A Landau-level droplet of nine spin-polarized fermions at L = 66 with V₁ repulsion: bounds from smaller clusters

Nine spin-polarized fermions in the plane are restricted to one Landau level, with orbitals of angular momentum 0, 1, 2, … and total angular momentum L = 66, which leaves 3,060 states. A pair of relative angular momentum m (odd) has the energy V_m = 1 at m = 1 and 0 beyond. Bound the least interaction energy E.

Bounds are rounded outwards (lower ones down, upper ones up). Gaps come from the printed numbers.

The energy is Σ V_m n_m, where n_m ≥ 0 is the mean number of pairs with that m, so conditions on the n_m bound it from below. The m of the 36 pairs sum to 9/2 times the part of L that isn't in the centre of mass, so Σ m n_m ≤ 9·66/2 = 297, a mean m ≤ 33/4. That allows n₃ = 36, so it gives only E ≥ 0.

The guiding-centre structure factor at wave number √x is a mean square. Averaged over directions, that says S(x) = 4.5 exp(x/2) + Σ n_m L_m(x) ≥ 0, with Laguerre's L_m. With the first term rounded up, that optimum has S(1) ≈ 7.42 + 36·(−0.667) ≈ −16.6. Imposing it at 19 points up to x = 5 moves the optimum to n₃ ≈ 18.78, n₉ ≈ 0.176, n₁₁ ≈ 13.34, n₂₃ ≈ 2.97, n₂₅ ≈ 0.582 and n₆₅ ≈ 0.145, and gains nothing.

Clusters give another bound. Let e_k(M) be the least energy of k particles with angular momentum M. Any k of the nine have the same energy per pair as the whole, and a mean internal M ≤ 66(k − 1)/8, so the lower convex hull of e_k over all M ≤ 66 bounds that energy. Only M near the mean are listed, but the hull also takes in the others, bounded by diagonalization or by the hull for k − 1.
k = 3, mean M ≤ 33/2: the bound on e₃(9) is already 0, so there is no gain.
k = 4, mean M ≤ 99/4: the bound on e₄(18) is already 0, so there is no gain.
k = 5, mean M ≤ 33: the bound on e₅(30) is already 0, so there is no gain.
k = 6, mean M ≤ 165/4: for M = 37 to 46, e₆ ≥ 0.8329, 0.8329, 0.4146, 0.4146, 0.4129, 0.4129, 0.4129, 0.4129, 0, 0. The hull rests on M = 39 and 45, so E ≥ (36/15)·[(5/8)·0.4146 + (3/8)·0] ≥ 0.62.

From above, the best single configuration, in the orbitals 0, 1, 2, 8, 9, 10, 11, 12, 13, has n₁, n₃, …, n₁₅ ≈ 5.14, 6.62, 5.16, 4.59, 3.72, 2.46, 1.37, 1.22 and, from all its unrounded n_m, E ≤ 5.15. Diagonalization gives 3.62, 8.78, 5.08, 3.36, 3.16, 3.04, 2.45, 1.80 and E ≤ 3.62.
bound | largest matrix | E ≥ | gap/3.62 | time
pairs | 1 | 0.00 | 100% | –
pairs and S(x) | 1 | 0.00 | 100% | 0.3 s
k = 3 | 37 | 0.00 | 100% | 20 ms
k = 4 | 150 | 0.00 | 100% | 40 ms
k = 5 | 540 | 0.00 | 100% | 0.2 s
k = 6 | 1360 | 0.62 | 83% | 2 s

For L = 63 to 68, the best of these methods, rerun at each L, put E in [0.93, 4.25], [0.82, 3.71], [0.72, 3.71], [0.62, 3.62], [0.51, 3.62], [0.41, 3.38].